A ladder of bounds on the lowest ¹A′, ³A′ and ³A″ levels of CHeH⁷⁺ (isosceles triangle with apex angle 90°, R = 0.8 bohr)

Two electrons move in the continuum around fixed nuclei: C and He are each a distance R from H, at an angle of 90°, where R = 0.8. In atomic units Ĥ = h₁ + h₂ + 1/r₁₂, with h = −∇²/2 − 6/r_C − 1/r_H − 2/r_He. Energies omit the nuclear repulsion, 2/0.8 + 6/0.8 + 12/1.131 ≈ 20.61. The point group is Cs, with C at (0.32, 0, 0), H at (−0.35, −0.44, 0) and He at (−0.79, 0.22, 0). In each of the sectors ¹A′ (totally symmetric), ³A′ and ³A″ (transforming like z), the levels are E₀ ≤ E₁ ≤ …, with each multiplet counted once. Enclose E₀.

Bounds are rounded outwards (lower ones and ρ down, upper ones up). Percentage gaps come from the printed numbers.

The simplest bound unites the centres. With the hydrogen-like g_A = −∇²/2 − 9/r_A, h = (2/3)g_C + (1/9)g_H + (2/9)g_He, so dropping the repulsion and filling each g's shells gives at least −81 for singlets (1s²) and −50.625 for triplets (1s 2s). The states of h below −1.91 are counted by the eigenvalues above 1 of its Birman–Schwinger kernel. Expanding that in 1950 Sturmians, with a bound on the rest, shows that eigenvalue number 31 is at most 0.97, so there are only 30: 20×a′ + 10×a″. Gaussian orbitals |i⟩ approximate those, and 11×a′ + 4×a″ more allow for correlation. Bounds on their residuals prove h ≥ Σ eᵢ|i⟩⟨i| − 1.91(1 − P), where P projects on all 45. These are the main ones used below, with their radius about the centre of charge, their mean inverse distance from each kind of centre (which shows where they sit) and their e:

orbital | √⟨r²⟩ | ⟨1/r_C⟩ | ⟨1/r_H⟩ | ⟨1/r_He⟩ | e
1a′ | 0.424 | 6.01 | 1.27 | 0.89 | −21.085
2a′ | 0.761 | 1.43 | 1.82 | 1.90 | −9.237
3a′ | 0.848 | 1.53 | 1.40 | 1.02 | −7.458
1a″ | 0.856 | 1.58 | 1.10 | 0.87 | −7.178
4a′ | 1.1 | 1.60 | 0.82 | 0.64 | −6.522
5a′ | 1.1 | 1.25 | 1.09 | 1.74 | −5.587
2a″ | 1.3 | 0.91 | 0.89 | 0.96 | −4.405
3a″ | 1.4 | 0.83 | 0.81 | 0.69 | −3.943
4a″ | 1.9 | 0.78 | 0.63 | 0.55 | −3.567

¹A′ has 31·32/2 (a′⊗a′) + 14·15/2 (a″⊗a″) = 601 configurations. ³A′ has 31·30/2 (a′⊗a′) + 14·13/2 (a″⊗a″) = 556 configurations. ³A″ has 31·14 (a′⊗a″) = 434 configurations. Without repulsion a configuration has its bare energy, the sum of its e. A state with an electron outside P is only known to lie above −21.085 − 1.91 = −22.995, a ceiling on every bound from these orbitals. Bazley's projection restores part of the repulsion: by Cauchy–Schwarz, 1/r₁₂ is at least the operator that is (Q r₁₂ Q)⁻¹ on a set Q of configurations and 0 elsewhere, so that replacement lowers every level.

Alone in Q, a configuration is lifted by 1/⟨r₁₂⟩, which is less than its true ⟨1/r₁₂⟩, while the others stay at their bare energies. The lowest few are:

sector | configuration | bare | ⟨r₁₂⟩ | bare + 1/⟨r₁₂⟩ | ⟨1/r₁₂⟩
¹A′ | (1a′)² | −21.085 − 21.085 = −42.170 | 0.3646 | −39.43 | 3.75
¹A′ | 1a′ 2a′ | −21.085 − 9.237 = −30.322 | 0.9191 | −29.23 | 1.43
¹A′ | 1a′ 3a′ | −21.085 − 7.458 = −28.543 | 0.8225 | −27.33 | 1.59
¹A′ | 1a′ 4a′ | −21.085 − 6.522 = −27.607 | 0.9019 | −26.50 | 1.55
³A′ | 1a′ 2a′ | −21.085 − 9.237 = −30.322 | 0.9511 | −29.27 | 1.23
³A′ | 1a′ 3a′ | −21.085 − 7.458 = −28.543 | 0.8684 | −27.39 | 1.38
³A′ | 1a′ 4a′ | −21.085 − 6.522 = −27.607 | 0.9302 | −26.53 | 1.28
³A′ | 1a′ 5a′ | −21.085 − 5.587 = −26.672 | 1.169 | −25.82 | 1.09
³A″ | 1a′ 1a″ | −21.085 − 7.178 = −28.263 | 0.8465 | −27.08 | 1.42
³A″ | 1a′ 2a″ | −21.085 − 4.405 = −25.490 | 1.370 | −24.76 | 0.881
³A″ | 1a′ 3a″ | −21.085 − 3.943 = −25.028 | 1.408 | −24.32 | 0.824
³A″ | 1a′ 4a″ | −21.085 − 3.567 = −24.652 | 1.714 | −24.07 | 0.738

With Q made of all configurations of the lowest orbitals (23 s in all), each sector's first two levels are bounded as follows:

orbitals | size of Q in ¹A′ | E₀ ≥ | E₁ ≥ | size of Q in ³A′ | E₀ ≥ | E₁ ≥ | size of Q in ³A″ | E₀ ≥ | E₁ ≥
1 | 1 | −39.428 | −30.322 | 0 | −30.322 | −28.543 | 0 | −28.263 | −25.490
2 | 3 | −39.391 | −29.211 | 1 | −29.271 | −28.543 | 0 | −28.263 | −25.490
3 | 6 | −39.387 | −29.207 | 3 | −29.270 | −27.607 | 0 | −28.263 | −25.490
4 | 7 | −39.383 | −29.206 | 3 | −29.270 | −27.607 | 3 | −27.080 | −25.490
6 | 16 | −39.314 | −29.151 | 10 | −29.226 | −27.376 | 5 | −27.073 | −25.490
9 | 31 | −39.303 | −29.130 | 22 | −29.210 | −27.359 | 14 | −27.055 | −25.028
13 | 55 | −39.300 | −29.129 | 42 | −29.210 | −27.328 | 36 | −27.022 | −24.736
30 | 265 | −39.271 | −29.112 | 235 | −29.198 | −27.313 | 200 | −27.006 | −24.705
37 | 403 | −39.204 | −29.080 | 366 | −29.177 | −27.278 | 300 | −26.970 | −24.666
45 | 601 | −38.860 | −29.019 | 556 | −29.148 | −27.237 | 434 | −26.926 | −24.656

For a normalized ψ of K symmetrized correlated Gaussians, λ = ⟨Ĥ⟩ is an upper bound and r = (Ĥ − λ)ψ is the residual. If λ < ρ ≤ E₁, then (Ĥ − E₀)(Ĥ − ρ) ≥ 0, which gives Temple's E₀ ≥ λ − ‖r‖²/(ρ − λ). Even with half its kinetic energy, h is certified to stay above −42. So with T the electrons' kinetic energy and any s > 0, Ĥ + c ≥ (T + s)/2 for c = 84 + s/2. Dividing the product by Ĥ + c discounts the residual's short wavelengths, and gives the weighted bound E₀ ≥ λ − μ(ρ + c)/(ρ − λ) for a certified μ ≥ 2⟨r|(T + s)⁻¹|r⟩. Both norms are rounded up far enough to cover the rounding of λ.

¹A′ has ρ = −29.019, s = 20 and c = 94:

K | λ | ‖r‖² | μ | Temple's bound | weighted bound | seconds
2 | −37.715 | 631 | 1.64 | −110.3 | −49.970 | 0.03
4 | −38.290 | 433 | 0.439 | −85.0 | −41.367 | 0.05
8 | −38.459 | 206 | 0.0531 | −60.3 | −38.825 | 0.1
16 | −38.4797 | 91.0 | 0.00757 | −48.10 | −38.5317 | 0.2
32 | −38.48271 | 44.7 | 0.00106 | −43.21 | −38.48999 | 0.6
64 | −38.483102 | 14.3 | 7.78×10⁻⁵ | −40.00 | −38.483637 | 1.9
128 | −38.4831293 | 6.56 | 9.63×10⁻⁶ | −39.177 | −38.4831955 | 6.0

In the last row ρ − λ = 9.4641293, so the weighted bound subtracts 9.63×10⁻⁶·64.981/9.4641293 ≤ 0.0000662.

³A′ has ρ = −27.237, s = 20 and c = 94:

K | λ | ‖r‖² | μ | Temple's bound | weighted bound | seconds
4 | −28.746 | 277 | 0.409 | −212.4 | −46.842 | 0.06
8 | −28.953 | 199 | 0.209 | −145.0 | −37.085 | 0.1
16 | −29.046 | 82.4 | 0.0621 | −74.6 | −31.338 | 0.3
32 | −29.075 | 46.4 | 0.0110 | −54.4 | −29.475 | 0.7
64 | −29.0798 | 23.1 | 0.00130 | −41.7 | −29.1269 | 1.9
128 | −29.08030 | 10.2 | 0.000167 | −34.62 | −29.08635 | 6.3
256 | −29.080364 | 5.29 | 2.21×10⁻⁵ | −31.96 | −29.081165 | 23

In the last row ρ − λ = 1.843364, so the weighted bound subtracts 2.21×10⁻⁵·66.763/1.843364 ≤ 0.000801.

³A″ has ρ = −24.656, s = 20 and c = 94:

K | λ | ‖r‖² | μ | Temple's bound | weighted bound | seconds
4 | −26.657 | 262 | 0.347 | −157.6 | −38.683 | 0.09
8 | −26.809 | 134 | 0.0776 | −89.1 | −29.309 | 0.2
16 | −26.847 | 83.5 | 0.0182 | −65.0 | −27.424 | 0.6
32 | −26.8552 | 35.3 | 0.00245 | −43.0 | −26.9325 | 1.7
64 | −26.8562 | 13.1 | 0.000480 | −32.82 | −26.8714 | 4.7
128 | −26.85638 | 5.96 | 0.000133 | −29.57 | −26.86058 | 13
256 | −26.85642 | 5.11 | 4.32×10⁻⁵ | −29.18 | −26.85779 | 48

In the last row ρ − λ = 2.20042, so the weighted bound subtracts 4.32×10⁻⁵·69.344/2.20042 ≤ 0.00137.

Here are the lower bounds together. In brackets is each one's gap to the best upper bound, relative to the ionization energy (the ion's ground energy, from a separate trial function, less this level's upper bound: −21.033 + 38.483 = 17.450 for ¹A′, −21.033 + 29.080 = 8.047 for ³A′, −21.033 + 26.856 = 5.823 for ³A″).

method | ¹A′ | ³A′ | ³A″
united centres | −81 (244%) | −50.625 (268%) | −50.625 (408%)
bare | −42.170 (21%) | −30.322 (15%) | −28.263 (24%)
Bazley, one configuration | −39.428 (5.4%) | −29.271 (2.4%) | −27.082 (3.9%)
Bazley, 45 orbitals | −38.860 (2.2%) | −29.148 (0.84%) | −26.926 (1.2%)
Temple | −39.177 (4.0%) | −31.96 (36%) | −29.18 (40%)
weighted | −38.4831955 (0.00038%) | −29.081165 (0.010%) | −26.85779 (0.024%)
E₀ ∈ | [−38.4831955, −38.4831293] | [−29.081165, −29.080364] | [−26.85779, −26.85642]

³A′ − ¹A′ is in [9.4019643, 9.4028315], and the first row whose bound on ³A′ proves that order is "bare". ³A″ − ¹A′ is in [11.6253393, 11.6267755], and the first row whose bound on ³A″ proves that order is "bare". Adding at least 20.606 for the centres puts ¹A′ above −17.878, at least 14.469 above separated ground-state C⁴⁺ + He²⁺ + H⁺ (at most −(6 − 5/16)² ≤ −32.347, by a screened 1s² trial function). Adding at least 20.606 for the centres puts ³A′ above −8.476, at least 11.524 above separated ground-state C⁵⁺ + He⁺ + H⁺ (−18 − 2 = −20). The lowest triplet is ³A′, as the same methods give ³A″ ≥ −26.85779. The last trial functions have these means, which are not bounds (Σ runs over the electrons, and equivalent centres are averaged):

state | kinetic energy | r₁₂ | 1/r₁₂ | Σ1/r_C | Σ1/r_H | Σ1/r_He
¹A′ | 32.288 | 0.397 | 3.428 | 11.346 | 2.544 | 1.790
³A′ | 22.308 | 1.01 | 1.141 | 7.289 | 3.009 | 2.894
³A″ | 21.939 | 0.931 | 1.290 | 7.370 | 2.333 | 1.767